A Delsarte–Yudin test of an eigenspace embedding of the dual polar graph of U(6, 2) as a ground state of 1/r on S²¹

N = 891 classical particles lie on the unit sphere in ℝ²², and r is the chord between two. The energy E sums 1/r over all 396495 pairs, and E₀ is its minimum. The candidate is the vertices of the dual polar graph of U(6, 2), which is distance-regular with intersection array {42, 40, 32; 1, 5, 21}, projected on the eigenspace −21 of its adjacency matrix and normalized.

Bounds are rounded outwards (lower ones down, upper ones up).

A vertex has 42, 336, 512 others at graph distances 1, 2, 3. The eigenvalue equation for the inner products t_i at distance i reads 42t₁ = −21, 1 + t₁ + 40t₂ = −21t₁, 5t₁ + 5t₂ + 32t₃ = −21t₂, so they are −1/2, 1/4, −1/8. Their squares sum to 81/2 over all vertices, which confirms the dimension 891/(81/2) = 22.

With t = x·y = 1 − r²/2, a pair has f(t) = 1/(2 − 2t)^(1/2). The zonal polynomials of S²¹ are P₁ = t, P₂ = (22t² − 1)/21, P₃ = (8t³ − t)/7, P₄ = (208t⁴ − 48t² + 1)/161, P₅ = (728t⁵ − 260t³ + 15t)/483, P₆ = (1456t⁶ − 728t⁴ + 78t² − 1)/805, … Decimals are calculated from unrounded values, and then rounded.
t | partners n | f | P₂ | P₃ | P₄ | P₅
−1/2 | 42 | 0.5773502692 | 3/14 | −1/14 | 2/161 | 3/644
−1/8 | 512 | 0.6666666667 | −1/32 | 1/64 | 11/5888 | −271/94208
1/4 | 336 | 0.8164965809 | 1/56 | −1/56 | −19/2576 | 17/20608
So E/N = ½ Σ n f = 319.9624479. The candidate's structure factors S_k = 1 + Σ n P_k are S₁ = 0, S₂ = 0, S₃ = 0, S₄ = 0, S₅ = 0, S₆ = 5103/3680, so it's a 5-design. Any configuration's S_k are sums of squares, and for h = Σ c_k P_k,
2E/N = 891c₀ − h(1) + Σ n (f − h) + Σ_(k≥1) c_k S_k.
A bound needs h ≤ f and c₁, c₂, … ≥ 0.

Equality needs h to touch f at each of the candidate's values of t, tangentially. That takes degree 5, which the design's strength covers. The divided differences of f at −1/2, −1/2, −1/8, −1/8, 1/4, 1/4 are
order 0: 0.5773502692, 0.5773502692, 0.6666666667, 0.6666666667, 0.8164965809, 0.8164965809
order 1: 0.1924500897, 0.2381770599, 0.2962962963, 0.399546438, 0.544331054
order 2: 0.1219385872, 0.1549846303, 0.2753337113, 0.3860923091
order 3: 0.0881227815, 0.1604654413, 0.2953562609
order 4: 0.09645687978, 0.1798544261
order 5: 0.1111967284
Newton's products expand as
t + 1/2 = 1/2 + P₁
(t + 1/2)² = 13/44 + P₁ + (21/22) P₂
(t + 1/2)²(t + 1/8) = 29/352 + (1/2) P₁ + (189/176) P₂ + (7/8) P₃
(t + 1/2)²(t + 1/8)² = 93/2816 + (15/64) P₁ + (13041/18304) P₂ + (35/32) P₃ + (161/208) P₄
(t + 1/2)²(t + 1/8)²(t − 1/4) = 27/11264 + (225/6656) P₁ + (12579/73216) P₂ + (251/512) P₃ + (161/208) P₄ + (69/104) P₅
So h = 0.7203148232 + 0.3848160527 P₁ + 0.2988544837 P₂ + 0.2371196047 P₃ + 0.1607318794 P₄ + 0.0737747525 P₅. The slack f − h = (t + 1/2)²(t + 1/8)²(t − 1/4)² f⁽⁶⁾(ξ)/720 is nonnegative, like every derivative of f.

Hence E₀/N ≥ (891c₀ − h(1))/2 ≈ (891 × 0.7203148232 − 1.875611596)/2. Both slack sums vanish exactly on the candidate, so it is a ground state, and 319.962447 ≤ E₀/N ≤ 319.962448. Newton's products have no negative coefficient on P₁, P₂, …, so the proof works for every f with nonnegative derivatives: the candidate is universally optimal in Cohn and Kumar's sense.

Lower degrees give 314.4 (degree 1, contacts at −0.001), 317.4 (degree 2, contacts at −1, 0.043), 319.78 (degree 3, contacts at −0.223, 0.199) and 319.909 (degree 4, contacts at −1, −0.186, 0.224).